Closing an energy window from both sides: 7 electrons in 6 orbitals of SiCl at 3.95 Å

SiCl, with its nuclei 3.95 Å apart along z. We keep 7 electrons in 6 localized ROHF/cc-pVDZ orbitals of the doublet, and freeze the other 24. Filled in the mean field: 1 = s(Si), 2 = σ(Si–Cl), 3 = px(Cl). Half filled: 4 = px(Si). Empty: 5 = py(Si), 6 = σ*(Si–Cl).

H = Σ h_pq E_pq + ½ Σ (pq|rs)(E_pq E_rs − δ_qr E_ps), where E_pq = a_p†a_q + b_p†b_q, and a and b annihilate up and down electrons. Our bounds are for this finite model, defined by these rounded integrals, with h_pq = h_qp, (pq|rs) = (qp|rs) = (rs|pq) and all others zero. All energies are in millihartree.
h11 = −2019, h22 = −2012, h33 = −2015, h44 = −1673, h55 = −1665, h66 = −1750, h12 = −32, h16 = −87, h26 = 114, h34 = 10
(11|11) = 428, (11|22) = 166, (11|33) = 129, (11|44) = 386, (11|55) = 380, (11|66) = 350, (22|22) = 425, (22|33) = 410, (22|44) = 160, (22|55) = 161, (22|66) = 219, (33|33) = 512, (33|44) = 129, (33|55) = 129, (33|66) = 184, (44|44) = 383, (44|55) = 336, (44|66) = 312, (55|55) = 374, (55|66) = 309, (66|66) = 331
(12|12) = 8, (14|14) = 85, (15|15) = 82, (16|16) = 71, (23|23) = 25, (24|24) = 2, (25|25) = 2, (26|26) = 63, (34|34) = 1, (36|36) = 4, (45|45) = 21, (46|46) = 19, (56|56) = 19
(11|12) = −4, (11|16) = −6, (11|26) = 73, (11|34) = 6, (22|12) = 8, (22|16) = 26, (22|26) = −94, (22|34) = −7, (33|12) = 6, (33|16) = 21, (33|26) = −106, (33|34) = −12, (44|12) = −1, (44|16) = 1, (44|26) = 62, (44|34) = 6, (55|12) = −1, (55|16) = 3, (55|26) = 60, (55|34) = 5, (66|12) = 3, (66|16) = 10, (66|26) = 44, (66|34) = 3
(12|16) = 23, (13|14) = 2, (14|23) = 2, (14|46) = 2, (15|56) = 4, (16|26) = −2, (23|36) = −10, (23|46) = 1, (24|46) = 6, (25|56) = 6, (26|34) = 5, (35|45) = 1

We want a narrow window on the energy E of the lowest doublet. Is the lower bound or the trial state more at fault? The variational 2-RDM (two-electron reduced density matrix) lower bound, or bootstrap, is a semidefinite program. Its unknowns are the one- and two-body moments (expectation values), and it minimizes ⟨H⟩ under conditions that the true state meets. The moments that it finds, the minimizer, need not be those of any state. They can be taken real, and averaged over spin rotations and the changes of orbitals' signs that leave H unchanged. For an open shell, averaging over rotations makes the program smaller but the bound weaker. We start with the sum rules ⟨N⟩ = 7, ⟨E_pq N⟩ = 7⟨E_pq⟩ and ⟨S²⟩ = ¾, and with ⟨O†O⟩ ≥ 0 for every O that removes two electrons (the P condition), adds two (Q) or moves one (G). At each step we try further conditions, going on to larger ones, up to a limit, if none gains much. We shortlist them by their results, and from that list keep the cheapest that gains at least nine tenths as much as the best. We then try some larger trial states, and take the smallest that would gain more than that condition did. As if full CI were out of reach, we allow at most 178 coefficients.

For orbital 1, say, α1 = a1†a1, β1 = b1†b1, α1′ = 1 − α1, n1 = E11, m1 = 2 − n1, S1 is its spin, and z1 and s1 project on zero and single occupation. A configuration lists the number of electrons in each orbital. The upper bound comes from a cheap configuration-interaction (CI) trial state, here CI in the configurations 222010, 022210, 202012, 022012 and 212011, at −8416.994. Its main configurations, with their weights rounded down, are 222010 81.3%, 212011 11.6%, 202012 5.1%, 022210 1.3%, 022012 0.51%. We start from the minimizer's likeliest configuration, and add others, now and later, in order of their gains in perturbation theory. Numbers are computed in floating point unless they are called proved. Proved bounds are rounded outwards. Unproved energies and gains can be off by 1 in their last digit, as we round them so that they add up. Working uses the printed numbers, an expectation value given without working uses the unrounded moments, and a 0 may be a small number rounded.

Step 1. P, Q and G give −8432.330, which leaves a gap of 15.336. We show a few of the moments, rounded, in units of 10⁻⁴. We mostly pick ones that differ a lot from the trial state's, or that a test below depends on.
moment | meaning | trial state | minimizer
n5 | electrons in py(Si) | 10000 | 7123
s4 | px(Si) singly occupied | 0 | 3891
z1 | s(Si) empty | 189 | 539
S1·S4 | spin correlation of s(Si) and px(Si) | 0 | 169
S1·S5 | spin correlation of s(Si) and py(Si) | 0 | 234
E62 | an electron from σ(Si–Cl) to σ*(Si–Cl) | 2660 | 2456
E51² | a pair from s(Si) to py(Si) | 0 | −1256
Against the trial state, the minimizer changes the terms of H that move no electrons by +26.67. Among the others, it saves most on moving an electron from σ(Si–Cl) to σ*(Si–Cl) (−17.16), then a pair from s(Si) to py(Si) (−10.30), then a pair from s(Si) to σ*(Si–Cl) (−6.76).

Erdahl's T1 condition is ⟨O†O + OO†⟩ ≥ 0 for any sum O of products of three annihilators. The three-body terms cancel. T2 is like T1, but for products of a creator followed by two annihilators. The negative eigenvalues of the whole T1 matrix, over spin orbitals, add up to −5085 in those units, with most weight on products of the orbitals 146 (21%), 256 (17%), 156 (9%) and 255 (8%). Those of T2 add up to −19370, led by 2†14 (7%), 6†26 (7%), 2†25 (6%) and 5†26 (6%).

To find the numbered tests, we scan thousands of simple inequalities at the minimizer, and pick a few that it breaks, favouring short ones with a large estimated gain.

(1) X = β1′ + β5 − α1′ takes integer values, so X(X − 1) ≥ 0.
⟨½X(X − 1)⟩ = ⟨α1′ − α1′β1′ − α1′β5 + β1′β5⟩ = 561 − 539 − 401 + 245 = −134, which is impossible. The trial state gives 0.

(2) While s(Si) holds one electron, the other orbitals have spin 0 or 1, to make ½ in all. Then S1·S = ½(S² + S1² − (S − S1)²) is ¾ or −¼. So S1·S ≤ ¾ s1.
⟨S1·S⟩ = ⟨¾ s1 + S1·S2 + S1·S3 + S1·S4 + S1·S5 + S1·S6⟩ = ¾(44) + (−79) + (−20) + 169 + 234 + 66 = 403
⟨¾ s1 − S1·S⟩ = ¾(44) − 403 = −370, which is impossible. The trial state gives 0.

Three sets in braces give the orbitals for each of O's three factors. Doublet or quartet limits O to that spin. We can ask that a few orbitals have a positive reduced density matrix, with only the electron numbers and spins that the other orbitals can complete. Its higher moments are new unknowns, shared with any other condition on those orbitals.
A condition's cost is its number of Lagrange multipliers: one for an equation or inequality, and r(r + 1)/2 for each spin block with r rows, which makes 2034 for P, Q and G. Its least eigenvalue is that of its matrix at the current minimizer, in the moments' units, with a row for each distinct product of operators. Its gain is the rise in the bound when we add it and solve again. A density matrix has a row for each allowed state. Higher moments are chosen to make the least eigenvalue as large as possible, even where kept conditions share them.
To search for good orbitals for a type of condition, we estimate the gains of many choices, solve with up to three of the most promising, and list the best. Other candidates may just take the orbitals of a numbered test. In all we solve with 12 conditions, and list 7.
condition | cost | least eigenvalue | gain
(1) alone | 1 | – | 1.452
(2) alone | 1 | – | 2.813
(2) for every choice of orbitals | 6 | – | 2.814
density matrix of {1,5} | 15 | −112 | 2.606
T2 on {1,6}†{1}{2,4,5,6} | 172 | −298 | 5.240
quartet T1 | 210 | −51 | 0.022
T1 on {1}{4,5,6}{2,3,4,5} | 255 | −299 | 3.032
We keep T2 on {1,6}†{1}{2,4,5,6}, and the gap falls to 10.096.

We can also lower the upper bound. The trial state has 6 coefficients, one for each spin-adapted configuration, and we try some with more.
trial state | coefficients | fall in energy
the same CI with 012211, 002212, 112012 and 211111 added | 16 | 3.509
CISD (up to two electrons moved from 222010) | 87 | 0.835
multireference CISD (up to two electrons moved from 222010, 212011 or 202012) | 152 | 3.882
CISDT (up to three electrons moved from 222010) | 172 | 2.799
The condition gained more, so the trial state stays.

Step 2.
moment | meaning | trial state | minimizer
n5 | electrons in py(Si) | 10000 | 7737
s4 | px(Si) singly occupied | 0 | 2903
S2·S5 | spin correlation of σ(Si–Cl) and py(Si) | −674 | −1085
S5·S6 | spin correlation of py(Si) and σ*(Si–Cl) | 281 | 628
E62 | an electron from σ(Si–Cl) to σ*(Si–Cl) | 2660 | 2547

The negative eigenvalues of T1 add up to −5298, led by 256 (18%), 146 (17%), 255 (10%) and 156 (8%). Those of T2 add up to −15419, led by 2†14 (8%), 2†16 (8%), 2†25 (7%) and 2†26 (7%).

(3) Let T = S2 + S3, the spin of σ(Si–Cl) and px(Cl), and R = S − T. They must couple to spin ½, so T·S = ½(S² + T² − R²) is 0 if T² = 0, and otherwise has these ranges: T² = ¾, −¼ to ¾; T² = 2, −½ to 1. So T² + 3 T·S ≥ 0.
⟨T²⟩ = ⟨¾ s2 + ¾ s3 + 2 S2·S3⟩ = ¾(1380) + ¾(433) + 2(−5) ≈ 1350
⟨T·R⟩ = ⟨S1·S2 + S2·S4 + S2·S5 + S2·S6 + S1·S3 + S3·S4 + S3·S5 + S3·S6⟩ = −5 + (−278) + (−1085) + (−825) + (−17) + (−141) + (−254) + (−47) = −2652
With T·S = T² + T·R, ⟨T² + 3 T·S⟩ = ⟨4 T² + 3 T·R⟩ = 4(1350) + 3(−2652) = −2556, which is impossible. The trial state gives 32.

(4) The spin of py(Si) can couple to σ*(Si–Cl) only while that holds one electron, and S5·S6 is −¾ in a singlet and ¼ in a triplet. So S5·S6 ≤ ¼ s6.
⟨¼ s6 − S5·S6⟩ = ¼(1565) − 628 ≈ −237, which is impossible. The trial state gives 10.5.

T2′ extends T2 by letting each of its two squares add its own single annihilators, on any of the same orbitals, to O. Braces limit O to some orbitals.
We solve with 20 conditions, and list 9. From a long list like this one we also drop some at random, but never the best of all.
condition | cost | least eigenvalue | gain
(3) alone | 1 | – | 1.188
density matrix of {5,6} | 15 | −118 | 0.225
(3) for every choice of orbitals | 15 | – | 1.224
T1 on {1}{2,6}{4,5} | 46 | −226 | 1.306
T1 on {1}{4,5,6}{2,3,4,5} | 255 | −227 | 1.981
T2′ on {1,2,6} | 606 | −181 | 1.097
T1 on {1,2,4,5,6} | 875 | −389 | 2.669
T1 on {1,6}{1,2,3,4}{1,2,5,6} | 885 | −352 | 2.225
quartet T2 on {2,4,5}†{1,3,4,5,6}{2,3,4,5,6} | 1035 | −277 | 0.574
We keep T1 on {1,2,4,5,6}, and the gap falls to 7.427.

trial state | coefficients | fall in energy
the same CI with 012211 and 002212 added | 9 | 2.777
CI with at most one singly occupied orbital | 60 | −7.445
multireference CISD (up to two electrons moved from 222010 or 212011) | 142 | 2.667
multireference CISD (up to two electrons moved from 222010, 212011 or 202012) | 152 | 3.882
We move to the same CI with 012211 and 002212 added, at −8419.771, and the gap falls to 4.650.

Step 3.
moment | meaning | trial state | minimizer
n5 | electrons in py(Si) | 10000 | 8356
s4 | px(Si) singly occupied | 0 | 2026
z1 | s(Si) empty | 229 | 272
S2·S6 | spin correlation of σ(Si–Cl) and σ*(Si–Cl) | −649 | −813
E62 | an electron from σ(Si–Cl) to σ*(Si–Cl) | 2904 | 2679
Against the trial state, the minimizer changes the terms of H that move no electrons by +12.42. Among the others, it saves most on moving an electron from σ(Si–Cl) to σ*(Si–Cl) (−9.25), then a pair from s(Si) to py(Si) (−4.02).

The negative eigenvalues of T1 add up to −557, led by 145 (15%), 356 (14%), 345 (12%) and 355 (11%). Those of T2 add up to −4390, led by 6†26 (10%), 2†26 (10%), 6†56 (8%) and 2†25 (7%).

(5) The spin of σ(Si–Cl) can't pair fully with py(Si) and σ*(Si–Cl) at once. They have spin j ≤ 1, and its product with a spin ½ is at least −(j + 1)/2. So S2·(S5 + S6) ≥ −s2.
⟨s2 + S2·S5 + S2·S6⟩ = 1528 + (−875) + (−813) = −160, which is impossible. The trial state gives 24.3.

(6) The spin of px(Si) can couple to s(Si) only while that holds one electron. So S1·S4 ≤ ¼ s1.
⟨¼ s1 − S1·S4⟩ = ¼(60) − 21 = −6, which is impossible. The trial state gives 0.

We solve with 14 conditions, and list 9.
condition | cost | least eigenvalue | gain
(6) alone | 1 | – | 0.065
(5) alone | 1 | – | 0.031
density matrix of {1,4} | 15 | −3.2 | 0.065
density matrix of {2,5,6} | 104 | −12 | 0.337
T2 on {1,2}†{1,6}{1,2,6} | 157 | −65 | 0.407
quartet T1 | 210 | −5.3 | 0.001
T1 on {1,6}{1,2,3,4}{1,2,5,6} | 885 | −35 | 0.029
T2′ on {1,2,5,6}†{1,6}{1,2,5} | 1588 | −120 | 0.932
density matrices of {1,2,4,6} and {1,2,5,6} | 1692 | −4.4 | 2.056
The last addition has cut the gain of T1 on {1,6}{1,2,3,4}{1,2,5,6} from 2.225 to 0.029. We keep the density matrices of {1,2,4,6} and {1,2,5,6}, and the gap falls to 2.594.

trial state | coefficients | fall in energy
the same CI with 112012 and 211111 added | 16 | 0.732
the same CI with 112012, 211111, 122011 and 221110 added | 20 | 0.853
the same CI with 112012, 211111, 122011, 221110, 112210, 201112, 220012 and 121111 added | 30 | 1.086
CISDT (up to three electrons moved from 222010) | 172 | 0.022
The condition gained more, so the trial state stays.

Step 4.
moment | meaning | trial state | minimizer
m2 | holes in σ(Si–Cl) | 2890 | 2649
n5 | electrons in py(Si) | 10000 | 6351
s4 | px(Si) singly occupied | 0 | 3971
S2·S4 | spin correlation of σ(Si–Cl) and px(Si) | 0 | −368
E51² | a pair from s(Si) to py(Si) | 0 | −1049

The negative eigenvalues of T1 add up to −260, led by 155 (25%), 145 (23%), 366 (21%) and 144 (7%). Those of T2 add up to −1780, led by 2†26 (17%), 6†26 (8%), 2†36 (7%) and 1†14 (6%).

(7) While σ(Si–Cl) holds one electron, the other orbitals have spin 0 or 1, to make ½ in all. Then S2·S = ½(S² + S2² − (S − S2)²) is ¾ or −¼. So S2·S ≥ −¼ s2.
⟨S2·S⟩ = ⟨¾ s2 + S1·S2 + S2·S3 + S2·S4 + S2·S5 + S2·S6⟩ = ¾(1450) + (−12) + 4 + (−368) + (−609) + (−679) = −576.5
⟨¼ s2 + S2·S⟩ = ¼(1450) + (−576.5) = −214, which is impossible. The trial state gives 24.3.

We solve with 12 conditions, and list 9.
condition | cost | least eigenvalue | gain
(7) alone | 1 | – | 0.140
(7) for every choice of orbitals | 6 | – | 0.140
T1 on {2,4,5,6}{2,4,5,6}{1,3,4,5,6} | 1514 | −20 | 0.016
T2′ on {1,2,5,6}†{1,6}{1,2,5} | 1588 | 0.44 | 0.000
T2′ on {1,2,3,6}†{1,6}{1,2,3,6} | 1806 | −30 | 0.273
quartet T2 on {2,3,4,5,6}†{1,3,4,5,6}{2,3,4,5,6} | 2850 | −82 | 0.130
doublet T2 on {1,2,3,4,6}†{1,2}{2,3,4,6} | 2850 | −45 | 0.094
doublet T2 on {1,2,4,6}†{1,2,3,6}{1,2,4,6} | 4278 | −57 | 0.094
T2′ on {1,2,4,5,6} | 10455 | −151 | 0.895
We keep T2′ on {1,2,4,5,6}, and the gap falls to 1.699.

trial state | coefficients | fall in energy
the same CI with 112012, 211111, 122011 and 221110 added | 20 | 0.853
the same CI with 112012, 211111, 122011, 221110, 112210, 201112, 220012 and 121111 added | 30 | 1.086
multireference CISD (up to two electrons moved from 222010, 212011 or 202012) | 152 | 1.105
CISDT (up to three electrons moved from 222010) | 172 | 0.022
We move to the same CI with 112012, 211111, 122011, 221110, 112210, 201112, 220012 and 121111 added, at −8420.857, and the gap falls to 0.613.

We stop here, at our limit of four steps.

These four additions cost 13194. Leaving out each addition in turn would lose 0.000, 0.289, 0.541 and 0.895. So T2 on {1,6}†{1}{2,4,5,6} could now be dropped. For comparison, with the last trial state, P, Q and G would leave 7.030 with all of T1 at a cost of 2695, or 0.704 with all of T2′ at a cost of 30201.

For the member of the multiplet with Sz = S, which S₊ annihilates, instead of the average over rotations, P, Q and G alone would cost 5772 and leave an energy gap of 4.430.

For the conditions that we kept, the Lagrange multipliers write H as a constant plus terms with nonnegative expectation values (a sum-of-squares certificate, too long to print). Rounding them and the trial state, checking in exact arithmetic and rounding the result outwards proves −8421.470 ≤ E ≤ −8420.856.
Evaluating the certificate in the trial state shows where the remaining gap is, rounded so as to add up: 0.004 in P, 0.104 in Q, 0.202 in G, 0.100 in T1 on {1,2,4,5,6}, 0.046 in the density matrices of {1,2,4,6} and {1,2,5,6} and 0.157 in T2′ on {1,2,4,5,6}. The other condition has under 0.001. Full CI, which is affordable here, gives −8420.992, so 0.135 of the gap is the trial state's own error.